Weighted clusters for the spin-1 Heisenberg model on a four-coordinated tetragonal net, J = (1, 1, 1)

Spins 1 sit on an infinite four-coordinated tetragonal net. Its 3D cell has eight sites (A1 to A8), and A7(−1,0,0) is A7 shifted by (−1,0,0) cells. Each cell's 16 bonds form three symmetry classes:
class 1, J₁ = 1: A1–A3, A2–A4, A5–A7, A6–A8 (making dimers)
class 2, J₂ = 1: A1–A2, A1–A7(−1,0,0), A2–A8(0,0,1), A3–A4(0,1,0), A3–A5, A4–A6, A5–A6(1,1,1), A7–A8 (making chains)
class 3, J₃ = 1: A1–A8(0,1,1), A2–A7, A3–A6, A4–A5(−1,−1,0) (making dimers)
H = Σ J Sᵢ·Sⱼ counts each bond once, with ħ = 1. Bound the ground-state energy per site, e.

Bounds are rounded outwards (lower ones down, upper ones up), and a tiny safety margin can shift even round values. Unless stated otherwise, gaps and percentages come from the printed numbers.

Let c₁, c₂, c₃ be the means of ⟨S·S⟩ over each class. Then e = 0.5 c₁ + c₂ + 0.5 c₃. Adding angular momenta shows c₁ + 2c₂ + c₃ ≥ −5 on a four-arm star (A1, A2, A3, A7(−1,0,0), A8(0,1,1)). Multiplying by 0.5 gives e ≥ −2.5000.

Any state bounds e from above. These repeat a unit along the given cell vectors, perhaps with commuting or disjoint gates on top, so that interval arithmetic can evaluate them on the infinite lattice.
optimized unit | repeated by | e ≤
16 unentangled spins | (1,1,0) (1,0,1) (0,1,1) | −1.6180
16 spins with 32 commuting gates exp(−iθSᶻSᶻ), one a bond, in local axes | (1,1,0) (1,0,1) (0,1,1) | −1.8871
one 9-site and one 7-site cluster | (1,1,0) (1,0,1) (0,1,1) | −1.7893
one 9-site and one 7-site cluster joined by four 3-site and two 2-site gates | (1,1,0) (1,0,1) (0,1,1) | −1.8847

For Anderson's cluster bound, spread one cell's total couplings, 4 for c₁, 8 for c₂ and 4 for c₃, over the matching terms in a cluster, to make an operator W. Averaged over its symmetry copies, ⟨W⟩ = 8e in the ground state, so e ≥ λ/8 for its lowest eigenvalue λ. The weights can be tuned, and other terms added with weights that cancel over equivalent places, since neither changes that average. These are five of 38 clusters tried with tuned weights, each the best trade-off of bound and simplicity in its size range, except IV, picked as a weaker contrast:
I, A1 with its four neighbours: A1, A3, A8(0,1,1), A7(−1,0,0), A2
II, A1 with its four neighbours and one further site: A1, A3, A8(0,1,1), A7(−1,0,0), A2, A4
III, A1 with its four neighbours and three further sites: A1, A3, A8(0,1,1), A7(−1,0,0), A2, A5(−1,0,0), A4(0,1,0), A2(0,1,0)
IV, a class-3 bond with four of its six neighbours and two further sites: A1, A8(0,1,1), A3, A6(0,1,1), A2(0,1,0), A7(−1,0,0), A4(0,1,0), A5(−1,0,0)
V, a class-3 bond with its six neighbours and two further sites: A1, A8(0,1,1), A3, A6(0,1,1), A2(0,1,0), A7(−1,0,0), A2, A7(0,1,1), A4(0,1,0), A5(−1,0,0)

The table has certified lower bounds on e, with the number of free weights in brackets. The gap is from a row's best bound to the best trial state's energy, relative to that energy's magnitude, 1.8871.
cluster | sites | bonds by class | equal weights | tuned weights | added pair terms | added four-site terms | gap | seconds
I | 5 | 1+2+1 | −2.5001 | −2.5001 (1) | −2.5001 (2) | none free | 32% | <0.1
II | 6 | 2+2+1 | −2.5777 | −2.5001 (2) | −2.1908 (8) | none free | 16% | 0.2
III | 8 | 3+4+2 | −2.3980 | −2.2829 (6) | −2.1347 (30) | −2.1246 (79) | 13% | 10
IV | 8 | 4+4+2 | −2.3837 | none free | none free | none free | 26% | 0.1
V | 10 | 4+6+2 | −2.2407 | −2.2203 (4) | −2.1240 (20) | not run | 13% | 28
On V, tuned weights close 5.8% of the gap from −2.2407 and added pair terms 27%.

Number the sites of V from 1 to 10. Each row's terms share its weight evenly.
for | terms | equal weight | mean in a ground state of that W | tuned weight
c₁ | 1–3, 2–4 | 2 | −0.616 | 2.2
c₁ | 5–9, 6–10 | 2 | −0.701 | 1.8
c₂ | 1–6, 2–5 | 8/3 | −1.116 | 3.5
c₂ | 1–7, 2–8 | 8/3 | −1.388 | 2.3
c₂ | 3–9, 4–10 | 8/3 | −1.277 | 2.2
c₃ | 1–2 | 2 | −1.212 | 2.8
c₃ | 9–10 | 2 | −1.393 | 1.2
Equal weights let c₂ be −1.388 on 1–7 but −1.116 on the equivalent 1–6. Tuning gives these two terms the weights 1.2 and 1.8, and both means become −1.233 in a mixture of the tuned W's lowest states. For total Sᶻ = 0, 1, 2, 3, 4, W's lowest levels are −17.7653, −17.5637, −17.1686, −16.5728, −15.4083, and no other sector goes below the least of them. With these rounded weights, interval Cholesky factorization proves W ≥ −17.7654, so e ≥ −2.2207. The table's −2.2203 comes from a separate certificate, with the weights tuned to seven decimals.

That optimum still tells apart operators that the lattice makes equivalent. Added terms equalize the sets (a), (b) and (c) in turn, each the best of up to four tried, using five of the 16 further free weights.
set | added terms | mean just before its turn | weight
(a) | S·S on 1–9, 2–10 | −0.029 | −0.84
(a) | S·S on 1–10, 2–9 | 0.072 | −0.39
(a) | S·S on 3–7, 4–8 | 0.559 | 1.23
(b) | S·S on 3–5, 4–6 | −0.209 | −0.77
(b) | S·S on 3–6, 4–5 | 0.225 | 0.77
(c) | (S·S)² on 1–9, 2–10 | 1.253 | −0.01
(c) | (S·S)² on 1–10, 2–9 | 1.254 | 0.41
(c) | (S·S)² on 3–7, 4–8 | 1.082 | −0.4
The seven earlier weights are now 3.79, 0.21, 4.13, 3.82, 0.05, 3.98, 0.02. With this rounding, W ≥ −17.0603, so e ≥ −2.1326, a gain of 0.0881. With unrounded weights, the three steps bring 64%, 31% and 6% of the gain (101% in all, owing to rounding). The table's −2.1240 comes from a separate certificate, with all 20 free weights tuned to seven decimals.

The best lower bound is the table's entry for V with added pair terms, whose certificate isn't printed. So −2.1240 ≤ e ≤ −1.8871, which is 0.2691 to 0.5060 below the unentangled state's −1.6180. Diagonalizing 8 sites with periods (1,0,0) (0,1,0) (0,0,1) gives an uncertified −1.5766, which the upper bound rules out for the infinite lattice.
uncertified mean | optimum of cluster V | best trial state | difference × coefficient in e
c₁ | −0.5622 | −0.5044 | 0.0289
c₂ | −1.1897 | −1.0502 | 0.1395
c₃ | −1.3063 | −1.1694 | 0.0685
The last column adds up to 0.2369, which is cluster V's gap.

Retuning cluster III, without added terms, at other values of J₃ gives these bounds, beside its uncertified means:
J₃ | e ≥ | c₁ | c₂ | c₃
0.25 | −1.9624 | −1.13 | −1.36 | −0.29
0.5 | −2.0296 | −1.00 | −1.34 | −0.75
0.75 | −2.1420 | −0.90 | −1.30 | −1.03
1.25 | −2.4419 | −0.79 | −1.22 | −1.33
1.5 | −2.6135 | −0.75 | −1.18 | −1.41
2 | −2.9828 | −0.70 | −1.10 | −1.53
Used as a trial state at another J₃, the original ground state has energy e + (0.5 c₃)(J₃ − 1), which can't be below that row's bound. Since e ≤ −1.8871, J₃ = 0.25 gives c₃ ≤ (−1.9624 + 1.8871)/(−0.375) ≤ 0.201.